A sum of squares for a multi-spin Ising model in a transverse field on an infinite chain with third-neighbour bonds

Each site has a spin ½ with Pauli matrices X, Y, Z, and a string is a product of these. H is the sum of h over all shifts of the site numbers. Enclose the ground-state energy per site, e₀, for
  (a) h = −3Z₁Z₂Z₃Z₄ − Z₁Z₂Z₄Z₅ − 3X₁
  (b) h = −2Z₁Z₂Z₃Z₄ − 3Z₁Z₂Z₄Z₅ − 3X₁

Bounds are rounded outwards (lower ones down, upper ones up). Unless stated otherwise, percentages come from the rounded numbers as printed.

(a) Giving each term its own lowest eigenvalue, e₀ ≥ −7. The aim is to write the energy as a constant plus squares A†A, whose means cannot be negative. H is unchanged by shifts. Average the ground state over them, and write ≃ between operators that then have equal means. In A†A, two strings with real coefficients leave a cross term only if they commute, and a relative factor i reverses that. Take
  A₁ = 2Y₁Z₂Z₃Z₄ − 4Z₁Z₂Y₃Z₄ + 3Z₂Y₃Z₄Z₅
    A₁² = 29 − 16X₁X₃ − 24Z₁Z₅
  A₂ = 6 − Z₁Z₂Z₃Z₄ − Z₁Z₂Z₄Z₅ − 2Z₂Z₃Z₄Z₅ − 2X₂ − X₄ − Z₂Z₄
    A₂² = 48 − 12Z₁Z₂Z₃Z₄ − 12Z₁Z₂Z₄Z₅ − 24Z₂Z₃Z₄Z₅ − 24X₂ − 12X₄ − 12Z₂Z₄ + 6Z₃Z₅ + 6Z₁Z₅ + 6Z₁Z₃ + 4X₂X₄ ≃ 48 − 36Z₁Z₂Z₃Z₄ − 12Z₁Z₂Z₄Z₅ − 36X₁ + 6Z₁Z₅ + 4X₁X₃
Let W = A₁² + 4A₂², and compare it with the energy term by term:
operator | coefficient in W | in 48h
Z₁Z₂Z₃Z₄ | 4·(−36) = −144 | −144
Z₁Z₂Z₄Z₅ | 4·(−12) = −48 | −48
X₁ | 4·(−36) = −144 | −144
X₁X₃ | −16 + 4·4 = 0 | 0
Z₁Z₅ | −24 + 4·6 = 0 | 0
1 | 29 + 4·48 = 221 | 0
So 48h ≃ W − 221. As ⟨W⟩ ≥ 0, e₀ ≥ −221/48 ≥ −4.6042.

For an upper bound, take these blocks side by side (unnormalized, with Z = 1 on ↑), repeated every two sites:
  |↑⟩ + 7|↓⟩ on site 1, with ⟨X₁⟩ = 7/25, ⟨Z₁⟩ = −24/25
  7|↑⟩ + |↓⟩ on site 2, with ⟨X₂⟩ = 7/25, ⟨Z₂⟩ = 24/25
A term's mean is the product of its parts' means in the blocks. The terms of h and of its shift by 1 give e₀ ≤ [−3·(−24/25)·(24/25)·(−24/25)·(24/25) − (−24/25)·(24/25)·(24/25)·(−24/25) − 3·(7/25) − 3·(24/25)·(−24/25)·(24/25)·(−24/25) − (24/25)·(−24/25)·(−24/25)·(24/25) − 3·(7/25)]/2 ≤ −4.2373.

Hence −4.6042 ≤ e₀ ≤ −4.2373, a gap of 8.7% of the trial energy's depth below the spectrum's mean (at 0). A ring of 12 sites gives −4.301 (uncertified). Of the unrounded lower bound's slack in that ring, in shares rounded to add up, the squares in turn hold 35%, 65%.

(b) Term by term, e₀ ≥ −8. Average as before. Take
  A₁ = 1 − 4Z₂Z₃Z₄Z₅ + Z₁Z₅ + 2Z₄Z₆ − iZ₁Y₂Z₃Z₄ + 2iY₂Z₃Z₄Z₅ + iY₃Z₄Z₅Z₆
    A₁†A₁ = 28 − 8Z₂Z₃Z₄Z₅ − 2Z₁Z₅ + 4Z₄Z₆ − 8Z₁Z₂Z₃Z₄ − 16Z₂Z₃Z₅Z₆ + 8Z₁X₂Z₅ − 16X₂ − 8Z₂X₃Z₆ + 4Z₁Z₄Z₅Z₆ ≃ 28 − 16Z₁Z₂Z₃Z₄ − 2Z₁Z₅ + 4Z₁Z₃ − 16Z₁Z₂Z₄Z₅ − 16X₁ + 4Z₁Z₄Z₅Z₆
  A₂ = 2 − 3Z₁Z₂Z₄Z₅ + Z₁Z₅ + iZ₁Y₂Z₄Z₅ + iZ₁Z₂Y₄Z₅
    A₂†A₂ = 16 − 12Z₁Z₂Z₄Z₅ + 4Z₁Z₅ − 6Z₂Z₄ − 6X₂ − 6X₄ + 2X₂X₄ ≃ 16 − 12Z₁Z₂Z₄Z₅ + 4Z₁Z₅ − 6Z₁Z₃ − 12X₁ + 2X₁X₃
  A₃ = 3Z₁Y₂Z₃Z₄ − Z₁Z₂Z₃Y₄ − 3Y₂Z₃Z₅Z₆
    A₃² = 19 − 6X₂X₄ − 18Z₁Z₄Z₅Z₆ ≃ 19 − 6X₁X₃ − 18Z₁Z₄Z₅Z₆
Let W = 9A₁†A₁ + 6A₂†A₂ + 2A₃²:
operator | in W | in 72h
Z₁Z₂Z₃Z₄ | 9·(−16) = −144 | −144
Z₁Z₂Z₄Z₅ | 9·(−16) + 6·(−12) = −216 | −216
X₁ | 9·(−16) + 6·(−12) = −216 | −216
Z₁Z₅ | 9·(−2) + 6·4 = 6 | 0
Z₁Z₃ | 9·4 + 6·(−6) = 0 | 0
Z₁Z₄Z₅Z₆ | 9·4 + 2·(−18) = 0 | 0
X₁X₃ | 6·2 + 2·(−6) = 0 | 0
1 | 9·28 + 6·16 + 2·19 = 386 | 0
So 72h ≃ W − 386 − 6Z₁Z₅. As ⟨W⟩ ≥ 0 and no string's mean exceeds 1 in size, e₀ ≥ (−386 − 6)/72 = −49/9 ≥ −5.4445.

For an upper bound, take these blocks side by side, repeated every two sites:
  |↑⟩ + 7|↓⟩ on site 1, with ⟨X₁⟩ = 7/25, ⟨Z₁⟩ = −24/25
  7|↑⟩ + |↓⟩ on site 2, with ⟨X₂⟩ = 7/25, ⟨Z₂⟩ = 24/25
The terms of h and of its shift by 1 give e₀ ≤ [−2·(−24/25)·(24/25)·(−24/25)·(24/25) − 3·(−24/25)·(24/25)·(24/25)·(−24/25) − 3·(7/25) − 2·(24/25)·(−24/25)·(24/25)·(−24/25) − 3·(24/25)·(−24/25)·(−24/25)·(24/25) − 3·(7/25)]/2 ≤ −5.0867.

Hence −5.4445 ≤ e₀ ≤ −5.0867, a gap of 7.0% of the trial energy's depth below the spectrum's mean (at 0). A ring of 12 sites gives −5.232. The squares hold 46%, 31%, 22%, and the leftover terms 1%.